Raising a lower bound with batches of operators: 4 electrons in 7 orbitals of the molecule C[CH2][Na]

The molecule C₂H₅Na (SMILES C[CH2][Na], with its heavy atoms numbered from the left). Its heavy atoms lie in the xy plane. Bond lengths in Å: C1–C2 1.53; C2–Na 2.35. We keep 4 electrons in 7 atom-centred combinations of RHF/6-31G* orbitals, and freeze the other 24. They are 1 = sp(C1→C2), 2 = sp(C2→C1), 3 = sp(C2→Na), 4 = s(Na), 5 = sp(Na), 6 = pz(Na), 7 = p(Na).

Let a_p and b_p remove an up and a down electron from orbital p, and E_pq = a_p†a_q + b_p†b_q. Then H = Σ h_pq E_pq + ½ Σ (pq|rs) (E_pq E_rs − δ_qr E_ps) is defined by these rounded integrals, with h_pq = h_qp and (pq|rs) = (qp|rs) = (rs|pq). Any others are set to zero. That can drop small repulsion integrals, apart from their mean field, which we add to h. With that and the rounding, this H is only a model of the active space. Energies are in millihartree.
h11 = −1485, h22 = −1730, h33 = −1641, h44 = −759, h55 = −501, h66 = −559, h77 = −545, h12 = −451, h13 = −33, h14 = −36, h15 = 32, h17 = 11, h23 = −115, h24 = −36, h25 = 22, h27 = 37, h34 = −109, h35 = 64, h37 = 27, h45 = 6, h47 = 29, h57 = 20
(11|11) = 787, (11|22) = 491, (11|33) = 341, (11|44) = 180, (11|55) = 119, (11|66) = 134, (11|77) = 137, (22|22) = 792, (22|33) = 559, (22|44) = 216, (22|55) = 136, (22|66) = 152, (22|77) = 148, (33|33) = 629, (33|44) = 244, (33|55) = 147, (33|66) = 164, (33|77) = 160, (44|44) = 232, (44|55) = 165, (44|66) = 181, (44|77) = 179, (55|55) = 195, (55|66) = 156, (55|77) = 158, (66|66) = 173, (66|77) = 154, (77|77) = 176
(12|12) = 15, (13|13) = 6, (23|23) = 51, (24|24) = 3, (34|34) = 9, (35|35) = 2, (45|45) = 16, (46|46) = 36, (47|47) = 33, (56|56) = 13, (57|57) = 14, (67|67) = 10
(11|12) = 18, (11|13) = −25, (11|14) = −2, (11|15) = −8, (11|17) = −2, (11|23) = 17, (11|24) = 16, (11|25) = −10, (11|27) = −4, (11|34) = 3, (11|35) = −8, (11|45) = −14, (11|47) = −25, (11|57) = −4, (22|12) = 18, (22|14) = 2, (22|15) = −7, (22|17) = −4, (22|23) = 22, (22|24) = 22, (22|25) = −14, (22|34) = −6, (22|35) = −11, (22|37) = −4, (22|45) = −24, (22|47) = −14, (22|57) = −6, (33|12) = −6, (33|13) = 15, (33|14) = 2, (33|15) = −4, (33|17) = −3, (33|23) = 23, (33|24) = 9, (33|25) = −9, (33|27) = −5, (33|34) = 8, (33|35) = −16, (33|37) = −8, (33|45) = −26, (33|47) = −10, (33|57) = −6, (44|13) = 5, (44|15) = −2, (44|23) = 5, (44|24) = −2, (44|27) = −3, (44|34) = 15, (44|35) = −10, (44|37) = −5, (44|57) = −5, (55|13) = 3, (55|34) = 5, (55|35) = −3, (55|45) = 22, (55|57) = 5, (66|13) = 3, (66|23) = 2, (66|34) = 5, (66|35) = −5, (66|37) = −2, (66|45) = 9, (77|13) = 3, (77|23) = 3, (77|34) = 6, (77|35) = −5, (77|37) = −2, (77|45) = 9, (77|47) = 7, (77|57) = 3
(12|13) = −2, (12|23) = 4, (12|47) = −2, (23|25) = −2, (23|34) = 3, (23|35) = −3, (23|37) = −2, (23|45) = 2, (23|47) = −7, (24|47) = −3, (25|47) = 3, (34|35) = −3, (34|37) = −2, (34|45) = −2, (35|47) = 2, (36|46) = −2, (45|47) = −7, (45|57) = 2, (46|56) = 8, (46|67) = 2, (47|57) = 9

E₀ is the lowest energy of this finite-basis H for 4 electrons with total spin 0. ⟨H⟩ is linear in the moments γ_pq = ⟨E_pq⟩ and Γ(pq|rs) = ⟨E_pq E_rs⟩ − δ_qr γ_ps, the spin-free one- and two-electron reduced density matrices (RDMs). As H is real, we can take the state to be real, with γ_pq = γ_qp and Γ(pq|rs) = Γ(rs|pq) = Γ(qp|sr). Minimizing ⟨H⟩ over all values of the moments that meet a chosen set of necessary conditions is a semidefinite program, and gives a lower bound (the variational 2-RDM method, or bootstrap).

Our operators are the excitations E_pq, the triplet excitations M_pq = √6 b_p†a_q, the singlet pairs S_pq = b_q a_p + b_p a_q, the triplet pairs T_pq = √6 a_q a_p, the hole pairs S† and T†, and c_p = √2 a_p and c†. The square roots only clear fractions. Averaging a state over all directions of its spin leaves γ and Γ unchanged, so we always do so, for trial states too. Then γ and Γ determine the averages of our operators' products.

The N-representability conditions that we impose are:
- Sum rules, two for the number of electrons and one for the total spin: Σ γ_pp = 4, Σ_r Γ(pq|rr) = 3γ_pq and Σ_r Γ(pr|rq) = 0.
- Box bounds: 0 ≤ γ_pp ≤ 2, 0 ≤ Γ(pp|qq) ≤ 4, and any other γ is within ±1 and Γ within ±2.
- ⟨A†A⟩ ≥ 0 for each single operator A above.
- The square O†O has ⟨O†O⟩ ≥ 0 for every real combination O of the operators in a chosen basis, so that their moment matrix ⟨A†B⟩ is positive semidefinite. It has a block for each type of operator, and the constant 1 counts as type E. Complete blocks give the P (S, T), Q (S†, T†) and G (E, M) conditions.

This H is small enough to diagonalize, so we do that first. To make a trial state, we take the main kets of the exact lowest state, and optimize and round their amplitudes. This trial state, which we don't normalize, gives an upper bound. In its kets, pq creates the singlet pair a_p†b_q† + a_q†b_p†, and pp creates a_p†b_p†.
ψ = 200|12 33⟩ + 189|11 33⟩ + 152|22 33⟩ + 148|12 34⟩ + 125|22 34⟩ + 120|11 34⟩ + 46|12 44⟩ + 45|22 44⟩ + 33|11 44⟩ + 17|12 35⟩ + 17|22 35⟩ − 15|17 33⟩ − 13|27 33⟩ + 12|11 35⟩ − 12|14 33⟩ − 10|15 33⟩ − 9|24 33⟩ + 8|12 37⟩ − 8|17 34⟩ − 8|25 33⟩ − 7|11 22⟩ + 7|11 37⟩ + 7|22 37⟩ − 7|27 34⟩ − 5|11 23⟩ + 5|14 23⟩ − 5|15 34⟩ − 5|25 34⟩ − 3|12 55⟩ − 3|22 55⟩ − 3|33 44⟩ − 2|17 44⟩ − 2|27 44⟩ − |12 77⟩
Its energy is U ≈ −4522.349, and its correlation energy, counted from the determinant of its most occupied natural orbitals, is 28. The orbitals hold 1.03, 0.97, 1.45, 0.54, 0.01, 0.00 and 0.01 electrons, each rounded separately. By the gap we mean U minus the lower bound, and by a gain or loss a rise or fall of the lower bound. We also solve with complete blocks beforehand, and use that bound and E₀ to judge our progress and decide when to stop.

We start with these operators in the basis:
Complete blocks: M, S†, T, T†
The bound is then −4569.2.

For a large molecule, one solve for each operator is too slow, so here we add batches of up to 6. A candidate is an operator or small group that would give its block a negative eigenvalue at the minimizer, and its square is that of the lowest eigenvector. In each round we shortlist up to 80 candidates, by cheap estimates that use ψ. Choices are made before rounding, and ties or very near ties are broken arbitrarily. Gains, losses and computed bounds follow from the rounded gaps, so a very small gain or loss shows as zero. Moments, matrix entries, weights and other diagnostics are each rounded from unrounded values, so they can disagree in the last digits, or show as zero when small. Numbers are computed in floating point unless they are called proved. Proved bounds are rounded outwards, and the windows between them come from the printed numbers, as do percentages. By the minimizer we mean the optimal moments, taken near their analytic centre if they aren't unique.

If a square averages to −v at the minimizer, forcing it up to zero should raise the bound by about kv²/2, where k is its stiffness. A new operator often gains more than that, since it allows other squares too. One extra solve gives the stiffness of every square: 1/k = gᵀ(∇²Φ)⁻¹g, where g is the gradient of that average with respect to the independent moments, and Φ = −μ Σ log det is the interior-point solver's barrier, summed over the blocks and scalar inequalities, at the central path's point with μ = gap/200.

Candidates can overlap, if they push the minimizer the same way. With C_ij = g_iᵀ(∇²Φ)⁻¹g_j, the overlap of two is C_ij/√(C_ii C_jj), and a batch's joint estimate is the maximum of w·v − wᵀCw/2 over weights w ≥ 0. We fill batches in several ways: by violation per operator, by estimate per operator, by whatever adds most to the joint estimate per operator, and by estimate within each of the two most promising blocks, if that gives a full batch that is new. To offset the factors √6, we divide the violations in blocks M, T and T† by 3 before comparing them. We then solve again for each batch and keep the best. The gains of single candidates and pairs are shown only for comparison, and the pairs are mostly those with the lowest and highest overlaps.

The dual solution is a certificate: it writes ⟨H⟩ as the bound plus nonnegative terms, such as weighted squares. A term's slack is its value in ψ, so the slacks add up to the gap and show where the bound, or ψ, falls short. In a tight certificate, an operator's square can therefore have a large weight only if the operator nearly annihilates ψ. A certificate's split into squares isn't unique, so squares that we quote in different places can come from different splits.

Round 1. The gap is 46.9.
Slack in each block or other part of the certificate, leaving out any that rounds to zero: single operators 0.1, M 30.9, S† 6.0, T 9.9.
The off-diagonal moments that lower the minimizer's energy most, relative to ψ, are γ23 = 0.05 (0.02 in ψ; coefficient −230 in ⟨H⟩, counting every term with this moment), Γ(22|45) = 0.20 (0.06 in ψ; coefficient −48 in ⟨H⟩), Γ(46|46) = −0.15 (0.00 in ψ; coefficient 36 in ⟨H⟩) and Γ(47|47) = −0.13 (0.00 in ψ; coefficient 33 in ⟨H⟩).
The candidates in any of the batches:
add | lowest eigenvector of the enlarged matrix | eigenvalue −v | eigenvector's square in ψ | k | kv²/2 | gain
E11, E12, E33 | 0.8 E11 − 0.4 E33 − 0.4 E12 | −0.19 | 0.11 | 720 | 13 | 18.7
S11, S12 | 0.8 S11 − 0.6 S12 | −0.20 | 0.040 | 250 | 5.0 | 7.6
S44, S66 | 0.7 S66 + 0.7 S44 | −0.30 | 0.049 | 200 | 9.0 | 3.7
S44, S66, S77 | 0.6 S44 + 0.6 S66 + 0.5 S77 | −0.48 | 0.039 | 83 | 10 | 7.4
S55, S77 | 0.7 S55 + 0.7 S77 | −0.14 | <0.001 | 160 | 1.6 | 0.9
Some pairs of them:
one | other | overlap | gain from both
E11, E12, E33 | S11, S12 | 0.79 | 18.7
E11, E12, E33 | S44, S66 | 0.31 | 20.5
E11, E12, E33 | S44, S66, S77 | 0.37 | 22.6
S44, S66 | S55, S77 | 0.02 | 9.2
The batches:
filled by | candidates | sum of estimates | joint estimate | gain
most violated | S44, S66, S77; S11, S12 | 15.0 | 12 | 10.5
highest estimates | E11, E12, E33; S44, S66 | 22.0 | 17 | 20.5
best joint estimate | E11, E12, E33; S44, S66 | 22.0 | 17 | 20.5
block S only | S44, S66; S11, S12; S55, S77 | 15.6 | 12 | 10.9
We keep E11, E12, E33, S44 and S66.

Round 2. The gap is 26.42.
Terms with most slack, taking at most one from each block: the square of E11 − 0.63 E12 − 0.31 E33 with weight 185 has 10; the square of M42 − 0.87 M41 + 0.79 M13 − 0.47 M12 + … with weight 21 has 3.0.
The candidates in any of the batches:
add | eigenvector | −v | in ψ | k | kv²/2 | gain
E21, E22 | 0.6 E11 + 0.5 E21 − 0.4 E22 − 0.4 E33 + … | −0.085 | 0.038 | 2400 | 8.7 | 13.06
E31 | 0.8 E11 − 0.5 E12 − 0.2 E33 − 0.005 E31 | −0.0000067 | 0.037 | 190000 | <0.01 | 0.00
E34 | 0.6 E11 − 0.6 E33 + 0.5 E34 − 0.2 E12 | −0.060 | 0.041 | 1500 | 2.7 | 6.02
E35 | 0.7 E11 + 0.6 E35 − 0.3 E12 − 0.3 E33 | −0.026 | 0.041 | 810 | 0.27 | 0.83
E53 | 0.8 E11 − 0.5 E12 − 0.2 E33 + 0.08 E53 | −0.0081 | 0.043 | 7500 | 0.25 | 0.57
E54 | 0.8 E11 − 0.5 E12 − 0.2 E33 + 0.1 E54 | −0.0090 | 0.043 | 7300 | 0.30 | 0.71
S33 | 0.9 S44 + 0.4 S66 − 0.2 S33 | −0.039 | 0.0028 | 480 | 0.37 | 1.25
S34 | 0.9 S44 + 0.4 S66 − 0.3 S34 | −0.039 | 0.0017 | 730 | 0.56 | 1.65
S45 | 0.8 S45 + 0.5 S66 − 0.4 S44 | −0.030 | 0.013 | 230 | 0.10 | 0.42
S55 | 0.8 S55 + 0.6 S44 + 0.2 S66 | −0.10 | 0.032 | 120 | 0.60 | 0.94
S57 | 0.8 S57 − 0.5 S44 − 0.3 S66 | −0.046 | 0.029 | 200 | 0.21 | 0.56
S77 | 0.7 S77 + 0.6 S44 + 0.2 S66 | −0.14 | 0.040 | 190 | 1.9 | 2.10
Some pairs of them:
one | other | overlap | gain from both
E21, E22 | E31 | −0.53 | 13.09
E21, E22 | S33 | 0.03 | 15.23
E53 | E54 | 0.84 | 0.71
S33 | S34 | 0.76 | 1.66
The batches:
filled by | candidates | sum of estimates | joint estimate | gain
most violated | S77; S55; E34; S57; E21, E22 | 14.11 | 10 | 17.82
highest estimates | E21, E22; E34; S77; S55; S34 | 14.46 | 10 | 19.62
best joint estimate | E21, E22; E31; S77; E34; S34 | 13.86 | 14 | 18.63
block E only | E21, E22; E34; E54; E35; E53 | 12.22 | 10 | 15.39
block S only | S77; S55; S34; S33; S57; S45 | 3.74 | 2.6 | 5.07
We keep E21, E22, E34, S34, S55 and S77. The operator E21 − E22 takes an electron from the antibonding combination of sp(C1→C2) and sp(C2→C1), φ1 − φ2 (where φ_p is orbital p), which holds only 0.017 electrons. So its square averages to only 0.055 in ψ, against 1.6 for E21 alone. The new certificate has E21 in the square of E11 − 0.73 E22 + 0.72 E21 − 0.69 E12 + …, with weight 165, and its cross terms with E21 supply −174 of the coefficient −902 of γ12 in ⟨H⟩.

Round 3. The gap is 6.80.
Slack by part: single operators 0.2, E 0.7, M 4.3, S 0.2, S† 0.3, T 1.1.
Terms with most slack: the square of M42 − 0.87 M41 + 0.8 M13 + 0.77 M23 + … with weight 8.9 has 1.6; the square of E11 − 0.68 E12 − 0.68 E22 + 0.68 E21 + … with weight 171 has 0.5; the square of T34 + 0.78 T12 − 0.55 T45 + 0.44 T13 + … with weight 28 has 0.44.
Off the diagonal, the energy is lowered most by Γ(22|45) = 0.11 (0.06 in ψ; coefficient −48 in ⟨H⟩), Γ(23|23) = −0.038 (−0.010 in ψ; coefficient 51 in ⟨H⟩) and γ35 = 0.068 (0.077 in ψ; coefficient 128 in ⟨H⟩).
The candidates in any of the batches:
add | eigenvector | −v | in ψ | k | kv²/2 | gain
1 | 0.6 E22 + 0.4 E11 − 0.2 E21 − 0.6 + … | −0.0067 | 0.0051 | 27000 | 0.61 | 0.70
E14 | 0.6 E11 − 0.4 E12 − 0.4 E22 − 0.04 E14 + … | −0.00038 | 0.0013 | 380000 | 0.03 | 0.08
E43 | 0.6 E33 − 0.5 E11 − 0.4 E34 + 0.09 E43 + … | −0.0040 | 0.0050 | 10000 | 0.08 | 0.11
E44, E55 | 0.7 E22 − 0.5 E55 − 0.3 E21 − 0.3 E44 + … | −0.016 | 0.0065 | 3700 | 0.47 | 0.80
E45 | 0.5 E45 + 0.5 E11 − 0.3 E33 − 0.3 E22 + … | −0.0069 | 0.0038 | 4000 | 0.10 | 0.26
E53 | 0.6 E11 − 0.4 E12 − 0.4 E22 + 0.08 E53 + … | −0.0088 | 0.0082 | 3500 | 0.14 | 0.41
E54 | 0.6 E11 − 0.5 E22 + 0.4 E21 + 0.2 E54 + … | −0.016 | 0.013 | 2200 | 0.28 | 0.75
S12, S22 | 0.7 S22 − 0.6 S12 + 0.4 S44 + 0.09 S77 + … | −0.036 | 0.0046 | 1300 | 0.84 | 1.01
S23 | 0.7 S77 + 0.6 S55 + 0.4 S44 − 0.1 S23 + … | −0.0076 | 0.0081 | 1000 | 0.03 | 0.12
S45 | 0.7 S45 + 0.5 S55 + 0.4 S77 + 0.3 S66 + … | −0.023 | 0.0008 | 540 | 0.14 | 0.26
S47 | 0.7 S47 + 0.6 S77 + 0.3 S55 + 0.2 S44 + … | −0.015 | 0.0008 | 670 | 0.08 | 0.15
S57 | 0.7 S57 − 0.6 S44 + 0.3 S77 + 0.2 S34 + … | −0.024 | 0.0004 | 380 | 0.11 | 0.20
Some pairs of them:
one | other | overlap | gain from both
1 | E44, E55 | 0.62 | 1.14
E14 | E44, E55 | −0.16 | 0.88
E45 | S47 | 0.03 | 0.40
E53 | E54 | 0.87 | 0.79
The batches:
filled by | candidates | sum of estimates | joint estimate | gain
most violated | S57; S45; S12, S22; E54; S47 | 1.45 | 1.3 | 2.31
highest estimates | 1; S12, S22; E54; E44, E55 | 2.20 | 1.3 | 1.93
best joint estimate | 1; E54; S12, S22; E14; E43 | 1.84 | 1.5 | 2.14
block S only | S12, S22; S45; S57; S47; S23 | 1.20 | 1.0 | 1.64
block E only | 1; E54; E44, E55; E53; E45 | 1.60 | 0.86 | 1.69
We keep E54, S12, S22, S45, S47 and S57.

Round 4. The gap is 4.49.
Slack by part: E 0.40, M 2.07, S 0.54, S† 0.36, T 1.12.
Off the diagonal, the energy is lowered most by Γ(23|23) = −0.037 (−0.010 in ψ; coefficient 51 in ⟨H⟩), Γ(23|32) = −0.724 (−0.697 in ψ; coefficient 51 in ⟨H⟩) and γ27 = −0.071 (−0.063 in ψ; coefficient 74 in ⟨H⟩).
The candidates in any of the batches:
add | eigenvector | −v | in ψ | k | kv²/2 | gain
E13 | 0.7 E11 − 0.5 E12 + 0.4 E21 − 0.03 E13 + … | −0.00058 | 0.0011 | 380000 | 0.06 | 0.14
E17 | 0.6 E17 − 0.5 E11 + 0.3 E12 − 0.3 E21 + … | −0.0033 | 0.0015 | 6000 | 0.03 | 0.11
E17, E37 | 0.5 E17 + 0.5 E37 − 0.5 E11 + 0.3 E33 + … | −0.0058 | 0.0016 | 3900 | 0.07 | 0.17
E23 | 0.7 E11 − 0.5 E12 + 0.4 E21 + 0.025 E23 + … | −0.00043 | 0.0010 | 580000 | 0.05 | 0.11
E24 | 0.7 E11 − 0.5 E12 + 0.4 E21 + 0.04 E24 + … | −0.00042 | 0.00095 | 460000 | 0.04 | 0.10
E32 | 0.7 E11 − 0.4 E12 + 0.4 E21 + 0.03 E32 + … | −0.00022 | 0.0012 | 590000 | 0.01 | 0.04
E37 | 0.6 E37 − 0.5 E11 + 0.3 E12 + 0.3 E33 + … | −0.0035 | 0.0014 | 3100 | 0.02 | 0.04
E71 | 0.7 E11 − 0.4 E12 + 0.4 E21 − 0.03 E71 + … | −0.00058 | 0.0016 | 270000 | 0.05 | 0.12
S11 | 0.6 S12 − 0.6 S11 − 0.5 S44 − 0.2 S45 + … | −0.012 | 0.0028 | 1400 | 0.10 | 0.31
S13 | 0.6 S45 + 0.5 S47 + 0.3 S57 + 0.05 S13 + … | −0.0023 | 0.0012 | 22000 | 0.06 | 0.16
S17 | 0.6 S17 + 0.5 S44 + 0.4 S45 + 0.3 S55 + … | −0.0045 | 0.0023 | 1200 | 0.01 | 0.06
S23 | 0.6 S45 + 0.4 S47 − 0.3 S22 + 0.07 S23 + … | −0.0028 | 0.0019 | 14000 | 0.05 | 0.17
S24 | 0.6 S45 + 0.5 S57 + 0.4 S47 + 0.09 S24 + … | −0.0031 | 0.0011 | 14000 | 0.07 | 0.19
S25 | 0.5 S44 − 0.5 S25 − 0.4 S55 − 0.3 S57 + … | −0.0054 | 0.0013 | 2800 | 0.04 | 0.15
S27 | 0.7 S44 − 0.6 S27 − 0.2 S57 − 0.2 S55 + … | −0.0053 | 0.0010 | 1500 | 0.02 | 0.06
S33 | 0.5 S22 − 0.5 S34 + 0.4 S33 − 0.4 S12 + … | −0.030 | 0.0066 | 440 | 0.20 | 0.39
Some pairs of them:
one | other | overlap | gain from both
E23 | E24 | 0.78 | 0.11
E23 | S11 | −0.18 | 0.42
S11 | S33 | −0.01 | 0.75
S13 | S23 | 0.87 | 0.20
The batches:
filled by | candidates | sum of estimates | joint estimate | gain
most violated | S33; S11; S25; S27; S17; E37 | 0.39 | 0.36 | 0.94
highest estimates | S33; S11; S24; E13; S13; S23 | 0.54 | 0.49 | 1.20
best joint estimate | S33; E13; S11; S13; E17; E32 | 0.46 | 0.57 | 1.27
block S only | S33; S11; S24; S13; S23; S25 | 0.52 | 0.39 | 1.11
block E only | E13; E23; E71; E24; E17, E37 | 0.27 | 0.14 | 0.32
We keep E13, E17, E32, S11, S13 and S33.

Round 5. The gap is 3.22.
Slack by part: E 0.26, M 1.04, S 0.49, S† 0.36, T 1.07.
Terms with most slack: the square of T13 − 0.73 T24 − 0.67 T12 + 0.61 T34 + … with weight 12 has 0.6; the square of M43 + 0.96 M33 − 0.82 M34 + 0.81 M12 + … with weight 9.3 has 0.37.
Off the diagonal, the energy is lowered most by Γ(23|32) = −0.732 (−0.697 in ψ; coefficient 51 in ⟨H⟩), Γ(23|23) = −0.023 (−0.010 in ψ; coefficient 51 in ⟨H⟩) and Γ(11|47) = 0.037 (0.028 in ψ; coefficient −50 in ⟨H⟩).
The candidates in any of the batches:
add | eigenvector | −v | in ψ | k | kv²/2 | gain
1 | 0.6 E22 + 0.4 E12 − 0.3 E21 − 0.5 + … | −0.00022 | 0.00068 | 210000 | 0.01 | 0.01
E14, E23 | 0.7 E14 + 0.7 E23 + 0.3 E13 + 0.09 E34 + … | −0.0082 | 0.013 | 7900 | 0.27 | 0.24
E14, E23, E74 | 0.7 E23 + 0.7 E14 + 0.3 E13 − 0.08 E74 + … | −0.011 | 0.010 | 9100 | 0.55 | 0.44
E37 | 0.6 E37 − 0.5 E11 + 0.3 E12 − 0.3 E21 + … | −0.0040 | 0.00072 | 3600 | 0.03 | 0.04
E41, E42 | 0.7 E41 + 0.6 E32 − 0.4 E42 − 0.1 E17 + … | −0.0092 | 0.011 | 8500 | 0.36 | 0.37
E45 | 0.5 E45 + 0.4 E11 − 0.4 E17 − 0.3 E33 + … | −0.00039 | 0.0010 | 7300 | <0.01 | 0.00
E47 | 0.6 E47 − 0.5 E11 − 0.4 E21 + 0.3 E22 + … | −0.0028 | 0.00062 | 4900 | 0.02 | 0.03
S17 | 0.7 S17 + 0.6 S44 + 0.2 S45 + 0.2 S11 + … | −0.0067 | 0.0021 | 620 | 0.01 | 0.07
S23 | 0.5 S23 + 0.4 S11 − 0.4 S12 − 0.4 S13 + … | −0.0027 | 0.0055 | 2700 | 0.01 | 0.02
S24 | 0.6 S44 − 0.4 S57 − 0.3 S55 − 0.2 S24 + … | −0.0015 | 0.0036 | 11000 | 0.01 | 0.05
S25 | 0.7 S44 − 0.6 S25 − 0.2 S57 − 0.2 S55 + … | −0.0028 | 0.0017 | 1400 | 0.01 | 0.04
S27 | 0.7 S44 − 0.7 S27 + 0.1 S22 − 0.1 S34 + … | −0.0057 | 0.0013 | 770 | 0.01 | 0.04
S37 | 0.6 S37 − 0.5 S34 + 0.4 S33 − 0.4 S44 + … | −0.0016 | 0.0041 | 4700 | 0.01 | 0.01
Some pairs of them:
one | other | overlap | gain from both
E14, E23, E74 | E41, E42 | 0.74 | 0.73
E14, E23, E74 | S23 | 0.04 | 0.45
S17 | S25 | −0.30 | 0.10
S17 | S27 | 0.80 | 0.08
The batches:
filled by | candidates | sum of estimates | joint estimate | gain
most violated | S17; S27; E41, E42; E14, E23 | 0.65 | 0.39 | 0.70
highest estimates | E14, E23, E74; E41, E42; E37 | 0.94 | 0.60 | 0.75
best joint estimate | E14, E23, E74; 1; E47; E45 | 0.58 | 0.63 | 0.59
block S only | S17; S27; S24; S23; S37; S25 | 0.06 | 0.05 | 0.23
We keep E14, E23, E37, E41, E42 and E74. The operator E23 + E13 puts an electron into the bonding combination of sp(C2→C1) and sp(C1→C2), φ2 + φ1, which already holds 1.98 electrons. So its square averages to only 0.038 in ψ, against 0.75 for E23 alone. The new certificate has E23 in the square of E23 + 0.98 E14 − 0.86 E41 + 0.46 E13 + 0.24 E33 + …, with weight 16, and its cross terms with E23 supply 7.4 of the coefficient 46 of Γ(23|33) in ⟨H⟩.

Round 6. The gap is 2.467.
The candidates in any of the batches:
add | eigenvector | −v | in ψ | k | kv²/2 | gain
1 | 0.4 E22 − 0.3 E23 − 0.3 E14 − 0.6 + … | −0.0012 | 0.0029 | 150000 | 0.11 | 0.183
E24 | 0.7 E23 − 0.4 E24 − 0.4 E17 + 0.4 E13 + … | −0.0021 | 0.0045 | 12000 | 0.026 | 0.041
E25 | 0.7 E25 + 0.5 E14 + 0.3 E23 − 0.2 E41 + … | −0.0019 | 0.0035 | 9000 | 0.016 | 0.025
E27 | 0.7 E27 + 0.4 E14 + 0.4 E23 − 0.2 E41 + … | −0.0031 | 0.0040 | 9200 | 0.044 | 0.067
E43 | 0.5 E33 − 0.4 E11 + 0.3 E23 + 0.08 E43 + … | −0.0021 | 0.0030 | 41000 | 0.090 | 0.145
E44 | 0.5 E22 − 0.4 E44 − 0.4 E23 − 0.3 E14 + … | −0.0029 | 0.0030 | 14000 | 0.059 | 0.169
E51 | 0.5 E41 − 0.5 E23 − 0.5 E14 + 0.03 E51 + … | −0.00055 | 0.0073 | 120000 | 0.018 | 0.033
E73 | 0.6 E11 + 0.4 E21 − 0.4 E12 + 0.06 E73 + … | −0.00069 | 0.0022 | 30000 | 0.007 | 0.026
S14 | 0.7 S57 + 0.4 S55 + 0.3 S14 + 0.3 S77 + … | −0.0018 | 0.0022 | 2800 | 0.005 | 0.025
S15 | 0.6 S15 + 0.4 S55 − 0.4 S34 + 0.3 S57 + … | −0.0024 | 0.0020 | 1600 | 0.005 | 0.031
S24 | 0.5 S57 − 0.5 S44 + 0.4 S55 + 0.2 S24 + … | −0.0016 | 0.0036 | 9700 | 0.012 | 0.042
S27 | 0.6 S27 + 0.5 S34 − 0.3 S44 + 0.3 S57 + … | −0.0023 | 0.0013 | 1300 | 0.003 | 0.020
S35 | 0.5 S35 − 0.5 S34 + 0.4 S33 − 0.3 S44 + … | −0.0012 | 0.0029 | 6000 | 0.004 | 0.022
S37 | 0.6 S37 − 0.5 S44 − 0.4 S34 + 0.4 S33 + … | −0.0017 | 0.0040 | 4600 | 0.007 | 0.020
Some pairs of them:
one | other | overlap | gain from both
1 | E44 | 0.66 | 0.230
E43 | S24 | −0.16 | 0.186
E51 | S14 | 0.01 | 0.058
S14 | S24 | 0.53 | 0.051
The batches:
filled by | candidates | sum of estimates | joint estimate | gain
most violated | E27; E44; S15; S27; E43; E24 | 0.227 | 0.20 | 0.503
highest estimates | 1; E43; E44; E27; E24; E51 | 0.347 | 0.23 | 0.544
best joint estimate | 1; E43; E27; S24; E73; E25 | 0.279 | 0.27 | 0.454
block S only | S24; S37; S14; S35; S15; S27 | 0.036 | 0.028 | 0.127
We keep the constant, E24, E27, E43, E44 and E51. The operator E43 − 1.7 E44 takes an electron from the antibonding combination of sp(C2→Na) and s(Na), φ3 − 1.7φ4, which holds only 0.05 electrons. So its square averages to only 0.28 in ψ, against 1.9 for E43 alone. The new certificate has E43 in the square of E34 − 0.93 E22 + 0.81 E44 − 0.75 E33 − 0.25 E43 + 1.14 + …, with weight 28, and its cross terms with E43 supply 10 of the coefficient 16 of Γ(33|34) in ⟨H⟩.

Round 7. The gap is 1.923.
Terms with most slack: the square of E22 − 0.65 E23 + 0.59 E32 − 0.9 + … with weight 46 has 0.46; the square of T12 + 0.55 T34 + 0.22 T17 − 0.17 T45 + … with weight 76 has 0.23.
The candidates in any of the batches:
add | eigenvector | −v | in ψ | k | kv²/2 | gain
E15 | 0.7 E15 + 0.4 E34 − 0.3 E33 + 0.3 E44 + … | −0.0016 | 0.00084 | 6100 | 0.008 | 0.015
E25 | 0.7 E25 + 0.3 E14 + 0.3 E34 + 0.3 E44 + … | −0.0026 | 0.0014 | 7600 | 0.026 | 0.052
E31 | 0.5 E32 − 0.5 E31 − 0.4 E14 − 0.3 E24 + … | −0.0032 | 0.0016 | 18000 | 0.092 | 0.135
E35 | 0.6 E35 − 0.5 E34 + 0.3 E11 − 0.3 E44 + … | −0.0017 | 0.00074 | 10000 | 0.014 | 0.046
E47 | 0.6 E47 + 0.4 E22 − 0.4 E11 + 0.3 E12 + … | −0.00069 | 0.0013 | 12000 | 0.003 | 0.012
E55 | 0.5 E44 + 0.4 E55 − 0.4 E11 − 0.4 E22 + … | −0.00042 | 0.0016 | 180000 | 0.016 | 0.055
E71 | 0.6 E11 + 0.4 E22 − 0.03 E71 − 0.5 + … | −0.00060 | 0.00091 | 390000 | 0.070 | 0.265
E72 | 0.6 E11 + 0.4 E22 − 0.03 E72 − 0.5 + … | −0.00059 | 0.0010 | 410000 | 0.071 | 0.260
E73 | 0.6 E11 − 0.4 E12 + 0.4 E21 + 0.06 E73 + … | −0.00069 | 0.0013 | 35000 | 0.008 | 0.035
S14 | 0.5 S57 + 0.5 S55 − 0.4 S44 + 0.2 S14 + … | −0.0010 | 0.0017 | 6000 | 0.003 | 0.019
S15 | 0.6 S15 + 0.5 S55 + 0.3 S22 − 0.3 S34 + … | −0.0014 | 0.0015 | 2800 | 0.003 | 0.028
S24 | 0.5 S55 + 0.5 S57 − 0.4 S44 + 0.2 S24 + … | −0.0010 | 0.0021 | 12000 | 0.006 | 0.023
S25 | 0.5 S25 + 0.4 S55 + 0.4 S34 − 0.4 S44 + … | −0.0015 | 0.00087 | 4400 | 0.005 | 0.032
S27 | 0.7 S27 + 0.4 S34 − 0.4 S22 + 0.3 S57 + … | −0.0011 | 0.0013 | 4600 | 0.003 | 0.017
S35 | 0.6 S35 − 0.5 S34 + 0.4 S33 + 0.4 S22 + … | −0.0017 | 0.0028 | 4200 | 0.006 | 0.026
Some pairs of them:
one | other | overlap | gain from both
E15 | E25 | 0.69 | 0.056
E31 | E35 | 0.07 | 0.160
E31 | E47 | −0.15 | 0.156
E71 | E72 | 0.97 | 0.295
The batches:
filled by | candidates | sum of estimates | joint estimate | gain
most violated | E31; E25; S35; E35; E15; S25 | 0.151 | 0.13 | 0.217
highest estimates | E31; E72; E71; E25; E55; E35 | 0.289 | 0.20 | 0.436
best joint estimate | E31; E72; E25; E73; E35; E47 | 0.214 | 0.22 | 0.440
block S only | S24; S35; S25; S14; S27; S15 | 0.026 | 0.016 | 0.088
We keep E25, E31, E35, E47, E72 and E73.

With 41 operators added, the bound is −4523.832 and the gap is 1.483. We stop here, because little is left to gain in this way.

Gains from completing one block: E → 0.108; S → 0.073.
Completing every block, which gives all of P, Q and G, would leave a gap of 1.316. Adding the T1 and T2 conditions as well, ⟨O†O + OO†⟩ ≥ 0 for every cubic O, would leave 0.369.

The sum-of-squares certificate for the conditions that we chose, rounded to rational numbers and verified in exact arithmetic, proves E₀ ≥ −4523.832. These are some of its main squares:
weight | operator | slack
362 | E22 + 0.34 E12 − 0.33 E21 − 1.29 + … | 0.28
295 | E11 + 0.43 E21 − 0.42 E12 − 0.78 + … | 0.20
105 | M22 + 0.57 M11 + 0.48 M77 − 0.35 M21 + … | 0.15
56 | S12 − 0.68 S22 − 0.51 S11 + 0.13 S34 + … | 0.05
34 | M11 − 0.66 M12 + 0.56 M21 + 0.51 M44 + … | 0.05
22 | M33 + 0.74 M55 + 0.52 M44 + 0.41 M77 + … | 0.07
The operator E22 − E21 takes an electron from the antibonding combination of sp(C2→C1) and sp(C1→C2), φ2 − φ1, which holds only 0.017 electrons. So its square averages to only 0.055 in ψ, against 1.4 for E22 alone.

With the trial state, we have proved −4523.832 ≤ E₀ ≤ −4522.348, a window of 1.484, or 5.3% of ψ's correlation energy. Our earlier diagonalization gave E₀ ≈ −4522.714, so the lower bound is off by 1.118 and the upper by 0.366.